The bottom of a frustrated band on an infinite decorated chain of four sites per cell

The operator cᵢ† puts a particle on site i. H is the sum of h over all shifts of the site numbers by multiples of 4. Enclose the lowest one-particle energy E₀ for
  (a) h = (−2c₁†c₂ + c₁†c₃ + c₃†c₄ + c₃†c₆ + c₃†c₇ − 2c₄†c₈ + h.c.) + 2c₂†c₂ − c₃†c₃ + 2c₄†c₄
  (b) h = (−2c₁†c₂ − c₁†c₃ + c₃†c₄ − 2c₃†c₆ − 2c₃†c₇ + c₄†c₈ + h.c.) + 2c₂†c₂
  (c) h = (−c₁†c₂ + c₁†c₃ − c₃†c₄ + c₃†c₆ − c₃†c₇ + c₄†c₈ + h.c.) − c₂†c₂ + 2c₃†c₃ + 2c₄†c₄
  (d) h = (c₁†c₂ − 2c₁†c₃ − 2c₃†c₄ − c₃†c₆ + c₃†c₇ − c₄†c₈ + h.c.) + c₁†c₁ + 2c₂†c₂ + c₃†c₃ + c₄†c₄

Bounds are rounded outwards (lower ones down, upper ones up). Percentages come from the rounded numbers as printed.

(a) For amplitudes that gain a phase z = exp(ik) per cell, H becomes
  [0, −2, 1, 0]
  [−2, 2, z⁻¹, 0]
  [1, z, −1 + z + z⁻¹, 1]
  [0, 0, 1, 2 − 2z − 2z⁻¹]
Making every hopping negative can only lower E₀, as replacing ψ by |ψ| shows. The least ratio Hψ/ψ of any positive ψ is then a lower bound (Barta). With all hoppings negative and z = 1, (4, 3, 9, 4) goes to (−15, −11, −38, −17), so E₀ ≥ −17/4 = −4.25.

With the true signs, and x = cos k in [−1, 1], the leading minors of H + 3.5 are
  3.5
  15.25
  26.5x + 29.125 ≥ 2.625, least at x = −1
  −106x² + 29.25x + 144.9375 ≥ 9.6875, least at x = −1
The last is never negative and the others are positive, so by Sylvester's criterion E₀ ≥ −3.5. But det(H + 3.4) = −98.88x² + 30.832x + 124.2256 is −5.4864 at x = −1, so a level lies below −3.4.

Hence −3.5 ≤ E₀ ≤ −3.4, a gap of 2.4% of the upper bound's depth below the spectrum's mean (at 3/4). Numerically (uncertified) E₀ ≈ −3.4378, so the lower bound has 62% of the slack.

(b) Now H(z) is
  [0, −2, −1, 0]
  [−2, 2, −2z⁻¹, 0]
  [−1, −2z, −2z − 2z⁻¹, 1]
  [0, 0, 1, z + z⁻¹]
With all hoppings negative and z = 1, (3, 3, 8, 3) goes to (−14, −16, −44, −14), so E₀ ≥ −11/2 = −5.5.

With the true signs, the leading minors of H + 5.3 are
  5.3
  34.69
  −146.76x + 155.357 ≥ 8.597, least at x = 1
  −293.52x² − 467.114x + 788.7021 ≥ 28.0681, least at x = 1
So E₀ ≥ −5.3. But det(H + 5.2) = −283.52x² − 445.376x + 725.1776 is −3.7184 at x = 1, so a level lies below −5.2.

Hence −5.3 ≤ E₀ ≤ −5.2, a gap of 1.8% of the upper bound's depth below the spectrum's mean (at 1/2). Numerically E₀ ≈ −5.2122, so the lower bound has 88% of the slack.

(c) Now H(z) is
  [0, −1, 1, 0]
  [−1, −1, z⁻¹, 0]
  [1, z, 2 − z − z⁻¹, −1]
  [0, 0, −1, 2 + z + z⁻¹]
With all hoppings negative and z = 1, (5, 7, 6, 3) goes to (−13, −18, −15, −6), so E₀ ≥ −13/5 = −2.6.

With the true signs, the leading minors of H + 2.5 are
  2.5
  2.75
  −7.5x + 8.375 ≥ 0.875, least at x = 1
  −15x² − 17x + 34.9375 ≥ 2.9375, least at x = 1
So E₀ ≥ −2.5. But det(H + 2.4) = −13.44x² − 16.4x + 26.6096 is −3.2304 at x = 1, so a level lies below −2.4.

Hence −2.5 ≤ E₀ ≤ −2.4, a gap of 3.2% of the upper bound's depth below the spectrum's mean (at 3/4). Numerically E₀ ≈ −2.4544, so the upper bound has 54% of the slack.

(d) Now H(z) is
  [1, 1, −2, 0]
  [1, 2, −z⁻¹, 0]
  [−2, −z, 1 + z + z⁻¹, −2]
  [0, 0, −2, 1 − z − z⁻¹]
With all hoppings negative and z = 1, (4, 2, 7, 5) goes to (−12, −7, −27, −19), so E₀ ≥ −27/7 ≥ −3.86.

With the true signs, the leading minors of H + 3.1 are
  4.1
  19.91
  43.82x + 57.131 ≥ 13.311, least at x = −1
  −87.64x² + 65.4x + 154.5971 ≥ 1.5571, least at x = −1
So E₀ ≥ −3.1. But det(H + 3) = −84x² + 64x + 132 is −16 at x = −1, so a level lies below −3.

Hence −3.1 ≤ E₀ ≤ −3, a gap of 2.4% of the upper bound's depth below the spectrum's mean (at 5/4). Numerically E₀ ≈ −3.0916, so the upper bound has 92% of the slack.